One electron on the bare nuclei of C₂H₂NOP (SMILES N#CC(=O)P)

The 7 nuclei of C₂H₂NOP are fixed by this idealized Z-matrix, in bohr and degrees:
N1
C2 N1 2.2
C3 C2 2.75 N1 180
O4 C3 2.3 C2 124
P5 C3 3.45 C2 119 O4 180
H6 P5 2.65 C3 97 C2 165
H7 P5 2.65 C3 98 C2 70
One nonrelativistic electron in ℝ³ has H = −½Δ − Σ Zᵢ/rᵢ in atomic units. We enclose the deepest levels of this ion, C₂H₂NOP⁴³⁺.

Bounds are rounded outwards (lower ones down, upper ones up). Percentages come from the printed numbers.

Near a nucleus Z, the other 6 attract by Φ + U₁ + U₂ + …, where the multipole Uₗ has the angular mean square (Mₗrˡ)²/(2l+1), so M₁ is the field. Its 1s level should be near e = −Z²/2 − Φ. Distances are shown rounded, but all sums use them unrounded.
O4: Φ = 7/6.52 + 6/4.46 + 6/2.3 + 15/4.94 + 1/4.89 + 1/6.20 ≈ 8.429, so e ≈ −40.429. The fields, 1.1 from C3, 0.61 from P5, 0.30 from C2, 0.16 from N1 and 2 more, combine to M₁ = 2.05; M₂ = 0.601 and M₃ = 0.220.
P5: Φ = 7/7.28 + 6/5.35 + 6/3.45 + 8/4.94 + 2×1/2.65 ≈ 6.196, so e ≈ −118.696. The fields, 0.50 from C3, 0.33 from O4, 0.21 from C2, 0.14 from H6 and 2 more, combine to M₁ = 1.07; M₂ = 0.183 and M₃ = 0.067.

Cutting space into disjoint balls and their exterior, with Neumann conditions, lowers every level. For a nucleus alone in a ball of radius d, the slopes of hydrogen's regular s and p solutions at Zd give floors, in units of Z²: P (d = 1) has its first two levels above −0.501×225 and −0.126×225; O (d = 1) has its first two levels above −0.501×64 and −0.159×64; N (d = 0.7) has no level under −0.508×49; C (d = 0.7) has no level under −0.522×36; H (d = 0.6) has no level under −2.557. In P5's ball the others attract by at most Σ Z/(distance − 1) ≈ 7/6.28 + 6/4.35 + 6/2.45 + 8/3.94 + 2×1/1.65, which rounds up to 8.2. The exterior's potential is harmonic, so it is lowest on some ball's surface. For each ball, here are that attraction, the floors under its first two levels, and the floor under the potential on its surface.
ball | others | first | second | surface
N1 | 9.4 | −34.3 | – | −19.4
C2 | 13.3 | −32.1 | – | −21.9
C3 | 15.6 | −34.4 | – | −24.2
O4 | 11.9 | −44.0 | −22.1 | −19.9
P5 | 8.2 | −121.0 | −36.6 | −23.2
H6 (the worst H) | 12.8 | −15.4 | – | −14.5
So at most 2 levels lie under ρ = −36.6, set by P5's second level, and the ground energy is at least −121, against −968 for the united atom. The balls tried give no ρ a full hartree above the 1s levels of C and N, so those aren't enclosed.

With that count, Temple's lower bound lies about σ²/(−36.6 − e) under the energy of a trial function with variance σ². A plain 1s has σ² ≈ M₁²/Z² + 9M₂²/2Z⁴ + 45M₃²/Z⁶. The factor 1 + Σ Uₗ(1/(lZ²) + r/((l+1)Z)), over l ≤ L, cancels those multipoles and gains about 9M₁²/4Z⁴ + 15M₂²/2Z⁶ + 525M₃²/8Z⁸.
O4: σ² ≈ 2.05²/64 + 0.601²/910 + 0.220²/5825 ≈ 0.066, and with every remainder bounded it is at most 0.066, costing 0.066/3.83 = 0.017. Polarizing gains 0.0023 + 1.0×10⁻⁵ + 1.9×10⁻⁷, and leaves σ² ≤ 0.00062, 5.6×10⁻⁵, 4.3×10⁻⁵ for L = 1, 2, 3.
P5: σ² ≈ 1.07²/225 + 0.183²/11250 + 0.067²/253125 ≈ 0.0051, and with every remainder bounded it is at most 0.0052, costing 0.0052/82.1 = 6.3×10⁻⁵. Polarizing gains 5.1×10⁻⁵ + 2.2×10⁻⁸ + 1.1×10⁻¹⁰, and leaves σ² ≤ 3.3×10⁻⁶, 3.9×10⁻⁸, 1.9×10⁻⁸ for L = 1, 2, 3.

Lehmann's method treats the 2 functions together: if (H−λ)(H−ρ) is negative on the span of m of them, m levels lie between λ and ρ. Terms between sites are bounded by Cauchy–Schwarz. This and Ritz's upper bounds take 0.2 s of interval arithmetic. The table has each level's enclosure without polarization, its widths before rounding as L grows, and the best enclosure.
level | near | L=0 | widths at L=1, 2, 3 | best | width/Φ
1 | P5 | [−118.696084, −118.696020] | 4×10⁻⁸, 4×10⁻¹⁰, 2×10⁻¹⁰ | [−118.696071622, −118.696071621] | 2×10⁻⁸%
2 | O4 | [−40.447, −40.428] | 0.0002, 1×10⁻⁵, 1×10⁻⁵ | [−40.431257, −40.431246] | 0.0001%

To more digits O4's e is in [−40.4289301, −40.4289300], so level 2 lies between 0.00231 and 0.00233 below it. The balls' −121 was 1.9% too low.